Casimir inequalities for the spin-½ Heisenberg chain of edge-sharing pentagons

Each cell n ∈ ℤ has spins aₙ, bₙ and cₙ of length ½ (ħ = 1), and

H = Σₙ [−aₙ·bₙ₊₁ + 2 (bₙ·cₙ + cₙ·aₙ₊₁ + aₙ·bₙ)].

Bound the ground-state energy per cell, e, in exact rationals by adding angular momenta.

Bounds and percentage ranges are rounded outwards (lower ends down, upper ends up), but a fraction's decimal after ≈ is rounded to the nearest. The gap and percentages come from the printed bounds.

Averaged over n, let x = ⟨aₙ·bₙ₊₁⟩, y = ⟨bₙ·cₙ + cₙ·aₙ₊₁⟩/2 and z = ⟨aₙ·bₙ⟩, so that e = −x + 4y + 2z. A block here is two groups of spins, with one coupling inside each and one between them. The pairs in a group of total length A add up to [A(A + 1) − Σs(s + 1)]/2, and groups of lengths A ≥ B have a scalar product in [−B(A + 1), AB]. A block's lowest level, averaged over its images under the lattice's symmetries, is a linear inequality on the means, and a linear program combines these.

Single bonds give x ≤ 1/4, y ≥ −3/4 and z ≥ −3/4, so e ≥ −1/4 − 3 − 3/2 = −19/4 = −4.75.

Blocks of three spins:
- c₁·(b₁ + a₂) ≥ −½×(1 + 1), so y ≥ −1/2 (the last optimum had −3/4).
- b₁·(a₁ + c₁) ≥ −½×(1 + 1), so y + z ≥ −1 (was −3/2).
Then e = −x + 2y + 2(y + z) ≥ −1/4 − 1 − 2 = −13/4 = −3.25. An optimal point is x = 1/4, y = −1/2, z = −1/2. Such blocks of four, five or six gain nothing in x, y and z alone.

All two-group blocks of up to six among nine consecutive spins (ordered a₁, b₁, c₁, a₂, …), with 16 unknowns, stay at −13/4.

From above, take products of blocks in which two groups at full length are coupled to their least total spin. The projection theorem gives the moments, and a bond between blocks has their product. Periods of 1, 2 and 3 cells were searched.
- Single spins, repeated every two cells: point a₁, c₁, b₂ up and b₁, a₂, c₂ down. Then x = 1/4, y = −1/4 and z = −1/4, so e ≤ −7/4 = −1.75.
- Pairs, repeated every two cells: couple a₁ with b₁ to a singlet, so that ⟨a₁·b₁⟩ = −3/4; likewise c₁ with a₂; likewise b₂ with c₂. Then x = 0, y = (2×0 − 2×3/4)/4 = −3/8 and z = (−3/4 + 0)/2 = −3/8, so e ≤ −9/4 = −2.25.
- Up to five spins, repeated every two cells: couple b₁ + a₂ (spin 1) with c₁ to total spin ½, pointing down, so that, for example, ⟨b₁·c₁⟩ = −1/2, ⟨bᶻ₁⟩ = −1/3 and ⟨cᶻ₁⟩ = 1/6; likewise b₂ + a₃ with c₂, pointing up. Then x = 1/9, y = −1/2 and z = −1/9, so e ≤ −7/3 ≈ −2.3333.

Numerically, weighted clusters of 13 spins certify e ≥ −2.823 (0.7 s for the best cluster tried), and a matrix-product state of bond dimension 32 certifies e ≤ −2.784 (2 s). The gap between the rational bounds −13/4 and −7/3 is 0.917, about 33% of |e| ≈ 2.784. By the numerical bounds, the rational lower bound's own error is 46 to 51% of that gap.

The matrix-product state has x = 0.1441, y = −0.4444 and z = −0.4312 (uncertified). Its excess over −13/4 is the sum of each inequality's slack times its multiplier:

inequality | slack | multiplier | product
x ≤ 1/4 | 0.1059 | 1 | 0.1059
y ≥ −1/2 | 0.0556 | 2 | 0.1112
y + z ≥ −1 | 0.1244 | 2 | 0.2488

These products, from the rounded means, add up to 0.4659.